Slowest relaxation of a stirred mixture of 3 species

N particles react by
2A ⇌ A + B, k = 2 forward, 1 back
2A ⇌ B + C, k = 2 forward, 1 back
A + B ⇌ 2B, k = 4 forward, 2 back
A + B ⇌ 2C, k = 1 forward, 2 back
B + C ⇌ 2C, k = 1 forward, 2 back
at rates k·nn′/N, or k·n(n − 1)/N for like reactants. Bound the master equation's least nonzero decay rate Δ, over all compositions, as N → ∞.

All bounds are rounded outwards (lower ones down, upper ones up). The percentage width comes from the printed bounds.

Write dp/dt = −Hp/N. Detailed balance holds at A:B:C = 1:2:1, so H is similar to a sum of positive terms hᵢⱼ, one for each pair of particles. Two particles: H = [[8,−1,0,−1,0], [−4,6,−4,0,−4], [0,−4,4,0,0], [−4,0,0,2,−4], [0,−1,0,−1,8]] on AA,AB,BB,BC,CC; and H = 0 on any other pair. So a pair term has norm at most 11.363.

Upper bounds. The fractions obey a′ = −6a² − 4ab + 2b² + 2bc + 2c², b′ = 4a² + 2ab − 2b² − 2bc + 4c², c′ = 2a² + 2ab − 6c². Near an equilibrium, linear observables are eigenfunctions up to an error of order 1/√N, so each nonzero eigenvalue x of the linearized dynamics is at least Δ. Its matrix is minus the Jacobian. For example, by composition A:B:C,
1:2:1 has [[10,−3,−4], [−6,4,−2], [−4,−1,6]]/2, x(x² − 10x + 22) = 0, so Δ ≤ 5 − √3 ≤ 3.268.

Lower bounds. H² sums products of pair terms that coincide (≥ 0), share one particle (T) or are disjoint (R ≥ 0). If T + tR ≥ κH for n particles and some fixed t, averaging over the n-subsets of N particles gives T + tR(n − 3)/(N − 3) ≥ κH(N − 2)/(n − 2). For large N the left side is at most H², so Δ ≥ κ/(n − 2). For n = 3, κ is the least generalized eigenvalue away from the zero mode. On the class of connected states on which H acts:
AAA,AAB,AAC,ABB,ABC,ACC,BBB,BBC,BCC,CCC: H = [[24,−2,0,0,−1,0,0,0,0,0], [−12,20,0,−6,0,−4,0,−2,0,0], [0,0,8,0,−1,0,0,0,−2,0], [0,−12,0,16,0,0,−12,0,−4,0], [−12,0,−4,0,8,−4,0,−4,0,−12], [0,−2,0,0,−1,8,0,0,0,0], [0,0,0,−8,0,0,12,0,0,0], [0,−4,0,0,−4,0,0,8,−4,0], [0,0,−4,−2,0,0,0,−2,12,−12], [0,0,0,0,−1,0,0,0,−2,24]], T = [[396,−60,4,8,−22,4,0,8,0,12], [−360,320,0,−148,16,−56,60,−36,24,0], [12,0,4,4,−2,4,0,4,−20,12], [96,−296,16,280,0,32,−216,16,−56,48], [−264,32,−8,0,40,−24,0,−24,32,−216], [12,−28,4,8,−6,4,0,8,0,12], [0,80,0,−144,0,0,144,0,16,0], [96,−72,16,16,−24,32,0,40,−40,48], [0,24,−40,−28,16,0,12,−20,96,−312], [12,0,4,4,−18,4,0,4,−52,396]], κ = −1.980
That proves nothing.

Lower bounds on Δ as n grows. Knabe's version uses only the n-particle gap ε and the pair term's norm, and the other columns are κ/(n − 2):
n | largest matrix | gap ε of H ≥ | Knabe (ε − 11.363)/(n − 2) | t = 0 | t = 1 | t = 100 | seconds
3 | 10 | 2.951 | none | fails (≈ −2.0) | fails (≈ −2.0) | fails (≈ −2.0) | 0.01
4 | 15 | 5.496 | none | fails (≈ −0.16) | 1.00 | 2.96 | 0.02
5 | 21 | 8.484 | none | 0.987 | 1.51 | 3.217 | 0.03
7 | 36 | 15.27 | 0.7814 | 1.22 | 2.06 | 3.246 | 0.03
10 | 66 | 25.75 | 1.79 | 1.35 | 2.47 | 3.256 | 0.04
15 | 136 | 42.53 | 2.39 | 1.44 | 2.77 | 3.2613 | 0.1
25 | 351 | 75.46 | 2.78 | 1.50 | 2.99 | 3.2643 | 0.7

So 3.2643 ≤ Δ ≤ 3.268, a width of 0.11% of the upper bound. A worst state (uncertified) at n = 25, t = 100 has mean composition 24:50:26%, against 25:50:25% for the best equilibrium above.